The dipole moment μ_z of phenylborane from energy bounds alone

Phenylborane, C₆H₇B, is the planar ring C(BH₂)–CH–CH–CH–CH–CH, numbered 1 to 6 in that order, with B7 on C1. The ring atoms lie on a circle in the yz plane, with z pointing from its centre to C1 and numbers increasing from +z towards +y, and outside bonds are radial (120° angles within substituents). Its bonds, and their symmetric copies, are C1–C2 = 1.41, C2–C3 = 1.40, C3–C4 = 1.40, C1–B7 = 1.54, B–H = 1.19 and C–H = 1.09 Å. Ĥ is the Coulomb Hamiltonian of 6 π electrons (42 more are frozen) in 7 orbitals: π₁² π₂² π₃² of Hartree–Fock (RHF) in cc-pVDZ, and the 4 virtual π combinations closest to the STO-3G space. Its rounded integrals define a finite-basis problem, not the continuum one. Energies are in mEh, with totals counted from E(RHF) = −255.979 Eh. The Fock levels are π₁ −502, π₂ −344 (34% on C1), π₃ −338 (26% each on C3 and C5), π₄ 153 (48% on B7), π₅ 237 (26% each on C2 and C6), π₆ 311 (39% on B7) and π₇ 476 (24% on C1). Percentages are uncertified weights of orbitals on atoms and, below, of vectors in excitations i → a of the RHF determinant (only the largest are listed).

ψ is the lowest of 260 ¹A₁ states (in C₂v), and A is the dipole moment μ_z, Σqz over all charges q, about the centre of nuclear charge (in D). Operators are projected on these states. Enclose ⟨A⟩ in ψ from the concavity of the lowest energy of Ĥ + λA, using a sharp floor under the second level and these trial states, found anew at each λ in fixed orbitals: Ritz vectors in the Hartree–Fock determinant's Krylov spaces. Bounds are rounded outwards. Widths are taken from the printed bounds; other table entries, intermediate steps and diagnostics use unrounded values.

As exceptions, the worked example's bounds on ⟨A⟩, its δ, each λ* and ratios quoted in the text come from the printed numbers. The Ritz bound U is rounded up, and Temple's L down.

Shell by shell, RHF gives −11.396 (frozen electrons) + 2×1.870 (π₁) + 2×1.073 (π₂) + 2×2.040 (π₃) ≈ −1.43. A's spectrum lies between A₋ = −48.5 and A₊ = 27.2. With ψ as a trial state, the lowest ¹A₁ level of Ĥ + λ(A + 1.4) obeys E₀(λ) ≤ E₀(0) + λ(⟨A⟩ + 1.4). So ⟨A⟩ is enclosed by a Ritz bound U ≥ E₀(0) and Temple's L = E − σ²/(β − E) ≤ E₀(±λ), where E and σ are a trial state's mean energy and spread. β is the second level (at λ = 0, 82% π₂ → π₄) rounded down, and is proved by an untimed Cholesky factorization after lifting the lowest state. λ is in mEh per D.

Krylov 4 (4 functions) has U = −64.49. At λ = 5, L = −66.909 − 22.879²/(210 + 66.909) ≈ −68.80, so ⟨A⟩ ≥ −1.4 + (−68.80 + 64.49)/5 ≈ −2.3. At λ = −5, L = −67.257 − 25.314²/(274 + 67.257) ≈ −69.14, so ⟨A⟩ ≤ −1.4 + (−64.49 + 69.14)/5 ≈ −0.4.
λ | E | σ | β | L | ⟨A⟩
−20 | −102.22 | 37.5 | 220 | −106.60 | ≤ 0.8
−10 | −74.70 | 28.7 | 272 | −77.09 | ≤ −0.1
−5 | −67.26 | 25.3 | 274 | −69.14 | ≤ −0.4
−2 | −65.01 | 23.5 | 260 | −66.71 | ≤ −0.2
−1 | −64.65 | 23.0 | 254 | −66.31 | ≤ 0.5
0 | −64.49 | 22.6 | 248 | −66.13 | –
1 | −64.54 | 22.3 | 241 | −66.17 | ≥ −3.1
2 | −64.81 | 22.1 | 234 | −66.45 | ≥ −2.4
5 | −66.91 | 22.9 | 210 | −68.80 | ≥ −2.3
10 | −75.09 | 30.1 | 164 | −78.89 | ≥ −2.9
20 | −112.28 | 73.2 | 57 | −143.96 | ≥ −5.4

Summed over excited states, the uncertified curvature −E₀″(0) is χ = 2×4.05²/313 (82% π₂ → π₄) + 2×1.47²/356 (41% π₁ → π₄) + 2×3.49²/398 (73% π₃ → π₅) + 2×2.51²/453 (48% π₂ → π₆) + … ≈ 0.213. If the uncertainty δ = U − L(0) = 1.64 and χ stayed constant, ±λ would give a width of 2δ/λ + χλ, which is least, 1.7, at λ* = √(3.28/0.213) ≈ 3.9. Of the actual 1.9, rounding aside, about 60% comes from curvature, 31% from the errors of L and the rest from the error of U. Upper bounds E cannot replace L: doing so at λ = ±0.1 would claim [−1.358, −1.337], and miss the true −1.327.

For each trial space, trying round λ in a range set by λ*, the excitation gap and A's spread, and with the width in units of 0.102, the distance from RHF's −1.429 to the uncertified true −1.327:
trial | dimension | ms each | δ | λ* | best λ tried | lower | upper | width
RHF | 1 | <0.1 | 200 | 43 | 10, −20 | −36 | 16 | 510
Krylov 2 | 2 | 0.2 | 28 | 16 | ±10 | −7.2 | 2.7 | 97
Krylov 4 | 4 | 0.4 | 1.6 | 3.9 | ±5 | −2.3 | −0.4 | 19
Krylov 6 | 6 | 0.6 | 0.081 | 0.87 | ±1 | −1.52 | −1.13 | 3.8
Krylov 8 | 8 | 0.7 | 0.011 | 0.32 | ±0.5 | −1.41 | −1.24 | 1.7
Krylov 12 | 12 | 0.9 | 9.2×10⁻⁵ | 0.029 | ±0.02 | −1.334 | −1.320 | 0.14

From Krylov 4 to Krylov 12, δ shrinks 17000-fold and the width 140-fold. The RHF value, −1.4288, is first excluded by Krylov 8, and Krylov 12 proves that correlation in this space raises ⟨A⟩ by 0.094 to 0.109 D. ⟨A⟩ is negative, as Krylov 4 is the first to prove. Of the uncertified shift, 0.102, changes of occupation (chiefly π₁ −0.034, π₂ −0.073, π₃ −0.077, π₄ +0.051 and π₅ +0.076) supply −0.488. The other 0.590 is off-diagonal, A_pq times the density matrix, with its largest terms from π₄–π₆ (2×6.87×0.0329 ≈ 0.45), π₂–π₄ (2×4.03×0.0187 ≈ 0.15) and π₆–π₇ (2×5.69×0.00734 ≈ 0.084).